Certifying the spin gap of a C₁₂H₁₂ hydrocarbon with one octagon in the Pariser–Parr–Pople model

The molecule is C₁₂H₁₂, with the SMILES C=C1C=CC(=C)C(=C)C(=C)C=C1. Its 12 carbons, numbered in that order, have one π orbital each, and the 12 bonds are 1–2–3–4–5–6, 7–8, 9–10, 11–12, 2–12, 5–7, 7–9 and 9–11. The Hamiltonian is H = −Σ tᵢⱼhᵢⱼ + U Σ nᵢ↑nᵢ↓ + Σ Vᵢⱼ(nᵢ − 1)(nⱼ − 1), where hᵢⱼ = Σσ (c†ᵢσ cⱼσ + h.c.) hops along a bond. The hopping tᵢⱼ is 2.2 eV on 2–3, 2–12, 4–5, 5–7, 7–9 and 9–11, and 2.6 eV on the other bonds, with U = 11.26 eV. The geometry is idealized as flat, with bonds of 1.4 Å, regular rings and radial bonds from the rings. The last sum has each pair of atoms once. At r Å apart, Vᵢⱼ is Ohno's form U/√(1 + (Ur/14.4)²) rounded to 0.01 eV, which at the shortest distances gives 7.59 eV at 1.40 Å, 5.42 eV at 2.33 Å and 5.17 eV at 2.472 Å.

For 12 π electrons in this finite lattice model, E(S) is the lowest energy with total spin S. Which spin lies lowest, and by how much?

Bounds are rounded outwards (lower ones down, upper ones up). Gaps and percentages come from the rounded numbers.

The Hückel levels are ±5.3040, ±4.2794, ±3.9231, ±1.9231, ±1.7231 and ±1.0469 eV, so 12 free electrons close a shell below a gap of 2.0938 eV. Atom by atom, the frontier orbitals are (0.48, 0.19, −0.24, −0.26, 0.16, 0.39, −0.13, −0.32, 0.16, 0.39, −0.26, −0.24) at −1.0469 eV and (0.48, −0.19, −0.24, 0.26, 0.16, −0.39, 0.13, −0.32, 0.16, −0.39, 0.26, −0.24) at 1.0469 eV. Atoms 1, 3, 5, 8, 9 and 12 form one sublattice, against six in the other, so Ovchinnikov's rule suggests S = 0. The table has the first four of the seven possible spins.

S | multiplets | free electrons | E(S) ≤ (Lanczos vector)
0 | 226,512 | −36.40 | −26.189
1 | 382,239 | −34.31 | −24.259
2 | 196,625 | −30.86 | −21.827
3 | 44,044 | −27.01 | −18.913

The trial states suggest Δ = E(1) − E(0) ≈ 1.930 eV, but a positive lower bound on Δ needs a lower bound on E(1) above −26.189 eV. We minimize ⟨H⟩ over moments for which ⟨A†B⟩ is a positive semidefinite matrix, and verify the dual solution in interval arithmetic. The sector enters as ⟨A†Z⟩ = 0 for Z = Σnᵢ − 12 and the total Sᶻ − S and S⁺, which annihilate a multiplet's top state. Moments are averaged over particle–hole conjugation and the symmetry (3↔12, 4↔11, 5↔9, 6↔10). Rung 0 draws A and B from 1, cᵢσ, nᵢ, nᵢ↑nᵢ↓, cᵢ↑cᵢ↓ and the spins Sᵢ, and each later rung adds a family, all together with adjoints, spin-rotated images and i ↔ j.

rung | added | moments | seconds | E(0) ≥ | E(1) ≥ | Δ ≥ | Δ ≤
0 | – | 180 and 316 | 0.3 | −36.400 | −34.306 | −8.117 | 12.141
1 | nᵢ↓cᵢ↑ on the 12 atoms | 232 and 426 | 0.4 | −30.313 | −29.209 | −3.020 | 6.054
2 | c†ᵢσ cⱼσ′ and cᵢσ cⱼσ′ on the 12 bonds | 483 and 1015 | 3.1 | −27.439 | −26.136 | 0.053 | 3.180
3 | Sᶻᵢcⱼ↑ + S⁻ᵢcⱼ↓ on the 12 bonds | 658 and 1370 | 5.2 | −26.988 | −25.614 | 0.575 | 2.729
4 | nᵢcⱼ↑ on the 12 bonds | 935 and 1936 | 11 | −26.723 | −25.327 | 0.862 | 2.464
5 | c†ⱼ↓cᵢ↑cᵢ↓ on the 12 bonds | 1314 and 2706 | 26 | −26.624 | −25.151 | 1.038 | 2.365

Rung 2 is the first to prove Δ > 0, and the last bracket is 69% as wide as the expected gap. For the other spins, rung 2 without the condition on S⁺ gives E(S) ≥ −23.688 eV for all S ≥ 2. So the ground state is a singlet, as the sublattice count suggested, and these bounds put every other spin at least 1.038 eV higher. The differences of each rung's two lower bounds, 1.104, 1.303, 1.374, 1.396 and 1.473 eV from rung 1 on, are only estimates. At rung 4, a rotation-invariant mixture with only ⟨S²⟩ ≥ 2 has 935 moments and gives E(1) ≥ −26.665 eV, a loss of 1.338 eV. Keeping Sᶻ = 1 but dropping the condition on S⁺ gives −25.329 eV, a loss of 0.002 eV.

Some uncertified moments at rung 5, beside the symmetry-averaged trial states', are:

moment | S = 0, optimum | S = 0, trial | S = 1, optimum | S = 1, trial
⟨Sᶻ₁⟩ | 0.000 | 0.000 | 0.239 | 0.273
⟨Sᶻ₂⟩ | 0.000 | 0.000 | 0.014 | 0.019
⟨Sᶻ₃⟩ | 0.000 | 0.000 | 0.060 | 0.064
⟨Sᶻ₄⟩ | 0.000 | 0.000 | 0.066 | 0.091
⟨Sᶻ₅⟩ | 0.000 | 0.000 | 0.013 | 0.001
⟨Sᶻ₆⟩ | 0.000 | 0.000 | 0.170 | 0.157
⟨Sᶻ₇⟩ | 0.000 | 0.000 | 0.013 | 0.009
⟨Sᶻ₈⟩ | 0.000 | 0.000 | 0.116 | 0.072
⟨h₁₂⟩ | 1.589 | 1.668 | 1.206 | 1.158
⟨h₂₃⟩ | 0.710 | 0.630 | 0.917 | 0.901
⟨h₃₄⟩ | 1.632 | 1.687 | 1.363 | 1.337
⟨h₄₅⟩ | 0.708 | 0.628 | 0.906 | 0.850
⟨h₅₆⟩ | 1.621 | 1.688 | 1.336 | 1.422
⟨h₅₇⟩ | 0.658 | 0.590 | 0.771 | 0.658
⟨h₇₈⟩ | 1.652 | 1.705 | 1.442 | 1.567
electrons per orbital at −1.7231 | 1.894 | 1.907 | 1.753 | 1.745
electrons per orbital at −1.0469 | 1.808 | 1.861 | 1.237 | 1.285
electrons per orbital at 1.0469 | 0.192 | 0.138 | 0.763 | 0.715
electrons per orbital at 1.7231 | 0.106 | 0.093 | 0.247 | 0.255